An electron in a layer with image forces, an electric field and a Robin wall: local-energy bounds

In effective atomic units, H = −½ d²/dz² + 0.25/z + 0.1z acts in the 1D continuum region 0 < z < 6, with ψ = 0 at z = 0 and ∂ψ/∂z = −½ψ at z = 6. The 1/z term is the repulsion from an image charge. The electric force is 0.1, towards the left wall. Bound E, the second level, from both sides.

Bounds, including intermediate ones, are rounded outwards (lower ones down, upper ones up). Gaps and shortfalls come from the printed numbers.

Since 0.25/z + 0.1z ≥ 0.315, and the second level without it is at least 0.3803, E ≥ 0.6953.

Put z = 6x and write ψ = f(x). On 0 < x < 1,
  Hf = [−5x f″ + (15 + 216x²)f]/(360x).
The boundary conditions are f(0) = 0 and f′(1) = −3f(1). Any such f with one simple node and a bounded local energy e = Hf/f is the second eigenfunction of H − e, with eigenvalue 0, so E lies between the extremes of e. The node is put at x = 1/2. For e to stay finite, f needs f″(0) = 3f′(0) and f″(1/2) = 0.

The simplest choice is f = 22x + 33x² − 356x³ + 509x⁴ − 210x⁵ = x(1 − 2x)(22 + 77x − 202x² + 105x³). Then e = (3725 − 2926x + 6069x² − 14544x³ + 7560x⁴)/(2640 + 9240x − 24240x² + 12600x³), which is least at x = 1 and greatest at x = 0, so −29/60 ≤ E ≤ 745/528.

Degree 8 allows:
  f = x(1 − 2x)(6 + 21x − 21x² − 106x³ + 200x⁴ − 127x⁵ + 28x⁶) = 6x + 9x² − 63x³ − 64x⁴ + 412x⁵ − 527x⁶ + 282x⁷ − 56x⁸,
  f′ = 6 + 18x − 189x² − 256x³ + 2060x⁴ − 3162x⁵ + 1974x⁶ − 448x⁷,
  f″ = 18 − 378x − 768x² + 8240x³ − 15810x⁴ + 11844x⁵ − 3136x⁶,
  360x·Hf = 2025x² + 4191x³ − 40216x⁴ + 71622x⁵ − 80949x⁶ + 108902x⁷ − 114672x⁸ + 60912x⁹ − 12096x¹⁰,
  e = (2025 + 8241x − 23734x² + 24154x³ − 32641x⁴ + 43620x⁵ − 27432x⁶ + 6048x⁷)/(2160 + 7560x − 7560x² − 38160x³ + 72000x⁴ − 45720x⁵ + 10080x⁶).
Expand both polynomials in x^j(1 − x)^(7 − j):
j | numerator | denominator | ratio
0 | 2025 | 2160 | 0.938
1 | 22416 | 22680 | 0.988
2 | 68237 | 83160 | 0.821
3 | 99974 | 113040 | 0.884
4 | 62330 | 70560 | 0.883
5 | 19421 | 24480 | 0.793
6 | 3452 | 4680 | 0.738
7 | 281 | 360 | 0.781
The denominators are positive, so f has no other zero and e is a weighted mean of the ratios. Rows 6 and 1, rounded outwards, prove 0.737 ≤ E ≤ 0.989. Subdivision sharpens that to 0.768 ≤ E ≤ 0.947, with e least near x = 0.95.

The next level is Δ ≈ 0.551 higher. Polynomials that share a numerical solution's node, near x = 0.5288, are fitted to flatten e about its energy. Checked exactly, they give:
degree | lower | upper | gap/Δ | seconds
7 | 0.802 | 0.877 | 0.14 | 0.02
9 | 0.8353 | 0.8438 | 0.015 | 0.02
11 | 0.83897 | 0.83942 | 8.2e-4 | 0.03
13 | 0.8391788 | 0.8391865 | 1.4e-5 | 0.03
16 | 0.839182661 | 0.839182722 | 1.1e-7 | 0.06

At E ≈ 0.8392 the eigenfunction's series begins x + 1.5x² − 9.32x³ − 6.28x⁴ + 30.5x⁵, and f/6 begins x + 1.5x² − 10.5x³ − 10.7x⁴ + 68.7x⁵. The printed f of degree 8 has ⟨z⟩ ≈ 3.655, against 3.641 for the eigenfunction (both uncertified). Its bounds are 0.32 Δ apart, while its mean energy is only 9.3e-4 Δ above E (from unrounded values). With the node held at 1/2, the fit of degree 16 gives only 0.79 ≤ E ≤ 0.93, a gap of 0.25 Δ. The comparison bound falls short of the best upper bound by 0.26 Δ (potential's minimum).

Local-energy bounds on the same level as the outer wall moves:
outer wall's z | lower | upper
4.2 | 1.13311 | 1.13312
5.4 | 0.89507 | 0.89508
6 | 0.83918 | 0.83919
7.8 | 0.78131 | 0.78132